Two qubits with Heisenberg exchange, and one mode with anisotropic coupling

With Pauli matrices X, Y, Z and an untruncated oscillator a, in units of a's quantum,
H = 0.5(Z₁ + Z₂) + 0.25(X₁X₂ + Y₁Y₂ + Z₁Z₂) + a†a + [(0.6(X₁ + X₂) + 0.3i(Y₁ + Y₂))a† + h.c.].
Bound the ground energy E from below, by sums of squares and by constraints on the ground state's moments.

Bounds are rounded outwards (lower ones down, upper ones up). Gaps and percentages come from the printed numbers, unless stated otherwise.

H is real and commutes with Z₁Z₂(−1)^(a†a) and the relabelling (2 → 1, 1 → 2). A Ritz state with up to 12 quanta gives E ≤ −1.65944, which is S ≈ 0.909 below the uncoupled level at −0.750. Dropping the square A†A with A = 0.6(X₁ + X₂) + 0.3i(Y₁ + Y₂) + a leaves −0.9 + 0.86(Z₁ + Z₂) − 0.47X₁X₂ + 0.07Y₁Y₂ + 0.25Z₁Z₂, so E ≥ −2.4528, a gap of 0.87 S.

Any other squares A†A may be dropped too, if what remains acts on the qubits alone. Letting A combine a, a† and qubit operators of the same symmetry gives −1.7852, closing 84% of that gap. Further terms in A, the best pair first, with the runners-up in brackets:
X₁X₂a and X₁X₂a†: −1.7420, 90% closed (in their place, the pair with Z₁Z₂a would reach about −1.7558 and that with Y₁Y₂a −1.7662).

Rounded, such a certificate is H = R + Σ Qᵢⱼvᵢ†vⱼ, with Q positive semidefinite and given by its lower triangle:
v = (X₁ + X₂, i(Y₁ + Y₂), X₁Z₂ + Z₁X₂, i(Y₁Z₂ + Z₁Y₂), a, a†, X₁X₂a, X₁X₂a†),
Q = [0.386; −0.111, 0.116; 0.111, −0.054, 0.116; −0.031, 0.014, −0.014, 0.004; 0.209, 0.017, 0.004, −0.011, 0.287; 0.091, −0.133, −0.004, −0.011, 0, 0.213; 0.209, −0.004, −0.017, −0.011, 0.112, 0, 0.287; 0.091, 0.004, 0.133, −0.011, 0, −0.112, 0, 0.213].
Expanding reproduces H's terms with oscillators, here up to adjoints and relabelling:
X₁a: 0.209 + 0.091 + 0.209 + 0.091 = 0.6
iY₁a: −0.017 − 0.133 − 0.017 − 0.133 = −0.3
a†a: 0.287 + 0.213 + 0.287 + 0.213 = 1
X₁Z₂a: 0.004 − 0.004 + 0.004 − 0.004 = 0
iY₁Z₂a: 0.011 − 0.011 + 0.011 − 0.011 = 0
X₁X₂a†a: 2·0.112 − 2·0.112 = 0
What remains is R = −1.67 − 0.09(X₁X₂ + Y₁Y₂ + Z₁Z₂), whose lowest eigenvalue gives E ≥ −1.76. This short version closes 87% of the first gap.

Allowing every A that is linear in the oscillator is the same as minimizing ⟨H⟩ over moments of degree 2 with all ⟨A†A⟩ ≥ 0, and gives −1.6630. An eigenstate also has ⟨[H, O]⟩ = 0, which that optimum violates. Of the most violated cases, these four gain most, with shares from unrounded bounds:
[H, X₁a] = −0.6 + 0.3Z₁ − 0.6X₁X₂ − 0.3iX₁Y₂ − X₁a + iY₁a + 0.5i(Y₁Z₂a − Z₁Y₂a) − 0.6(Z₁a² − Z₁a†a) has the mean 0.023. Imposed alone, it closes 11% of what is left.
[H, X₁Z₂a] = −0.6Z₂ − 0.3(X₁X₂ − Z₁Z₂) − 0.6iX₁Y₂ + 0.5i(Y₁a − Y₂a) − X₁Z₂a + iY₁Z₂a + 0.6(X₁X₂a² − X₁X₂a†a − Z₁Z₂a² + Z₁Z₂a†a) − 1.2i(X₁Y₂a² + X₁Y₂a†a) has the mean 0.0083. Imposed alone, it closes under 1% of what is left.
[H, iY₁Z₂a] = 0.3Z₂ − 0.3iY₁X₂ + 0.6(Y₁Y₂ − Z₁Z₂) + 0.5(X₁a − X₂a) + X₁Z₂a − iY₁Z₂a + 0.6i(Y₁X₂a² − Y₁X₂a†a) + 1.2(Y₁Y₂a² + Y₁Y₂a†a − Z₁Z₂a² − Z₁Z₂a†a) has the mean 0.023. Imposed alone, it closes under 1% of what is left.
[H, iY₁a] = 0.3 − 0.6Z₁ − 0.6iY₁X₂ + 0.3Y₁Y₂ + X₁a − iY₁a + 0.5(X₁Z₂a − Z₁X₂a) − 1.2(Z₁a² + Z₁a†a) has the mean 0.0083. Imposed alone, it closes under 1% of what is left.
A ground state has ⟨O†[H, O]⟩ ≥ 0 as well, since O cannot lower its energy. One case limits the fourth moment:
O = a²: ⟨1.2(X₁a†²a + X₂a†²a) + 0.6i(Y₁a†²a + Y₂a†²a) + 2a†²a²⟩ ≤ 0.

In the table O runs over the products whose commutator fits the degree, and ⟨Oᵢ†[H, Oⱼ]⟩ is a positive matrix.
constraints | moments | lower bound | gap/S | time
degree 2: squares | 19 | −1.6630 | 0.0039 | 10 ms
and [H, O] | 19 | −1.6616 | 0.0024 | 10 ms
and O†[H, O] | 19 | −1.6616 | 0.0024 | 20 ms
degree 4: squares alone | 44 | −1.6630 | 0.0039 | 30 ms
and O†[H, O] for O = a² | 44 | −1.65987 | 4.7e-4 | 30 ms
and [H, O] | 44 | −1.65967 | 2.5e-4 | 30 ms
and O†[H, O] | 44 | −1.65966* | 2.4e-4 | 90 ms
*Proved, but the solver was too inaccurate to tell whether these constraints give more.
Squares of degree 4 alone gain nothing, as their quartic terms cannot cancel. The solver's residuals are bounded with the ground state's ‖aᵏψ‖ ≤ 1.8ᵏ, which follows from taking those powers for O. Maximizing ⟨H⟩ under the last row's constraints gives E ≤ −1.65930 with no trial state.

With ⟨H⟩ held below the Ritz bound, the sixth row encloses these moments of the equal mixture of ground states:
moment | first row's optimum (uncertified) | proved
⟨Z₁⟩ | −0.549 | [−0.554, −0.552]
⟨X₁X₂⟩ | 0.563 | [0.561, 0.566]
⟨Y₁Y₂⟩ | 0.083 | [0.078, 0.081]
⟨Z₁Z₂⟩ | 0.355 | [0.356, 0.359]
⟨X₁a⟩ | −0.745 | [−0.740, −0.734]
⟨iY₁a⟩ | 0.240 | [0.238, 0.240]
⟨a²⟩ | 0.750 | [0.737, 0.745]
⟨a†a⟩ | 0.713 | [0.695, 0.704]